Building a superpotential for the Pöschl–Teller well, one function at a time

In the continuum in three dimensions, H = −∇² + V(r) (ħ = 1, mass ½), with V(r) = −240 sech²(r). Bound the lowest level E with ℓ = 1 and with ℓ = 2 by factorizing H. Errors are relative to the binding energy.

Bounds are rounded outwards (lower ones down, upper ones up). Errors come from the printed numbers, unless stated otherwise.

For ℓ = 1 and any φ(r), let A = d/dr − 2/r + φ. On reduced radial functions H = A†A + L, where L = V + φ′ + 4φ/r − φ², so E ≥ inf L (Barta), as A†A ≥ 0. If the solution of Au = 0 has a finite norm and energy, it gives the upper bound ⟨L⟩. Maximizing inf L is a convex problem. Of 27 candidate terms, each step adds the one that does best and can be rounded and proved in interval arithmetic, with near ties going to the shorter formula. A few of the others, picked by rank, are compared with it, using unrounded and uncertified optima. The tables give each step's bounds, L at a few radii, and the time to round and prove the lower bound. Errors are measured from the middle of the node count's interval.

1. Alone, r/(1 + r²) leaves an error of 1.6%. Using r e^(−r²) instead would make it 1.3 times as large, and using r/√(0.25 + r²) instead would make it 1.6 times as large. With φ = 15r/(1 + r²), L = 75/(1 + r²) − 255r²/(1 + r²)² − 240 sech²(r) ≥ −171.1, tightest at r ≈ 0.39. Here u = r² (1 + r²)^(−15/2).
2. Adding r e^(−4r²) removes 77% of the error. That gain would be 94% as large with r/√(1 + r²), under 1% with 1/√r and under 1% with a constant. With φ = 18r/(1 + r²) − 3.8r e^(−4r²), L = 90/(1 + r²) − 360r²/(1 + r²)² − 240 sech²(r) − 19e^(−4r²) + 30.4r²e^(−4r²) + 136.8r²e^(−4r²)/(1 + r²) − 14.44r²e^(−8r²) ≥ −169, tightest at r ≈ 0 and 0.49. Here u = r² (1 + r²)⁻⁹ exp(−0.475e^(−4r²)).
3. Adding r e^(−r²) removes 85% of the error. That gain would be 89% as large with r/√(1 + r²), 49% with 1/(1 + r) and 41% with 1/r. With φ = 32.56r/(1 + r²) − 3.24r e^(−4r²) − 15.01r e^(−r²), φ′ = −32.56(1 + r)(r − 1)/(1 + r²)² + 3.24(8r² − 1)e^(−4r²) + 15.01(2r² − 1)e^(−r²) and L ≥ −168.454, tightest at r ≈ 0 and 0.47.
4. Adding r/√(0.25 + r²) removes 73% of the error. That gain would be 99% as large with r/(0.25 + r²). With φ = 28r/(1 + r²) − 4.12r e^(−4r²) − 13.4r e^(−r²) + 1.9407r/√(0.25 + r²), φ′ = −28(1 + r)(r − 1)/(1 + r²)² + 4.12(8r² − 1)e^(−4r²) + 13.4(2r² − 1)e^(−r²) + 3.8814/(1 + 4r²)^(3/2) and L ≥ −168.384, tightest at r ≈ 0.28 and 0.54.

A validated node count gives −168.357647 < E < −168.357646.
step | lower | error | upper | error | L(0.1) | L(0.27) | L(0.4) | L(0.56) | L(0.8) | time
1 | −171.1 | 1.6% | −167.76 | 0.35% | −165.9 | −169.6 | −171.0 | −167.3 | −149.1 | 30 ms
2 | −169 | 0.38% | −168.312 | 0.027% | −168.83 | −168.42 | −168.72 | −168.74 | −160.85 | 90 ms
3 | −168.454 | 0.057% | −168.35707 | 0.00034% | −168.423 | −168.368 | −168.430 | −168.371 | −167.25 | 0.2 s
4 | −168.384 | 0.016% | −168.357553 | 0.000056% | −168.257 | −168.383 | −168.368 | −168.382 | −167.874 | 0.2 s

Refitting without one term multiplies the final unrounded error by 6.6 (r/(1 + r²)), 19 (r e^(−4r²)), 6.0 (r e^(−r²)) and 3.7 (r/√(0.25 + r²)). At step 4 the dual optimum (uncertified), the lowest-energy distribution that these terms can't rule out, puts probabilities 0.523, 0.474 and 0.003 at r ≈ 0.290, 0.547 and 1.39. Its ⟨r⟩ ≈ 0.415 and ⟨V⟩ ≈ −201 compare with the true 0.414 and −201.

For ℓ = 2, L = V + φ′ + 6φ/r − φ².

1. Alone, r e^(−0.5r) leaves an error of 0.84%. Using r e^(−0.25r²) instead would make it 2.1 times as large, and using r/(1 + r²) instead would make it 2.7 times as large. With φ = 16.6r e^(−0.5r), L = 116.2e^(−0.5r) − 8.3r e^(−0.5r) − 275.56r²e^(−r) − 240 sech²(r) ≥ −143.3, tightest at r ≈ 0.51.
2. Adding r e^(−0.25r²) removes 90% of the error. That gain would be 85% as large with r/√(0.04 + r²). With φ = 5.4r e^(−0.5r) + 9.22r e^(−0.25r²), L = 37.8e^(−0.5r) − 2.7r e^(−0.5r) − 29.16r²e^(−r) − 240 sech²(r) + 64.54e^(−0.25r²) − 4.61r²e^(−0.25r²) − 99.576r²e^(−0.25r(2 + r)) − 85.0084r²e^(−0.5r²) ≥ −142.23, tightest at r ≈ 0.44.
3. Adding r/√(1 + r²) removes 94% of the error. That gain would be 90% as large with r/(1 + r²). With φ = −0.2r e^(−0.5r) + 7.41r e^(−0.25r²) + 6.774r/√(1 + r²), φ′ = 0.1(r − 2)e^(−0.5r) + 3.705(2 − r²)e^(−0.25r²) + 6.774/(1 + r²)^(3/2) and L ≥ −142.1139, tightest at r ≈ 0.46 and 0.78.

A validated node count gives −142.106295 < E < −142.106294.
step | lower | error | upper | error | L(0.2) | L(0.36) | L(0.5) | L(0.66) | L(0.9) | time
1 | −143.3 | 0.84% | u ∉ L² | – | −136.0 | −141.8 | −143.3 | −142.2 | −138.3 | 30 ms
2 | −142.23 | 0.087% | u ∉ L² | – | −141.08 | −142.13 | −142.20 | −142.06 | −142.18 | 70 ms
3 | −142.1139 | 0.0054% | −142.1062848 | 6.8×10⁻⁶% | −142.0653 | −142.1052 | −142.1130 | −142.1077 | −142.0768 | 0.1 s

At step 2 the dual optimum (uncertified), the lowest-energy distribution that these terms can't rule out, puts probabilities 0.86 and 0.14 at r ≈ 0.445 and 0.948. Its ⟨r⟩ ≈ 0.515 and ⟨V⟩ ≈ −186 compare with the true 0.510 and −186.

These factorizations alone put the excitation energy between 26.243 and 26.278.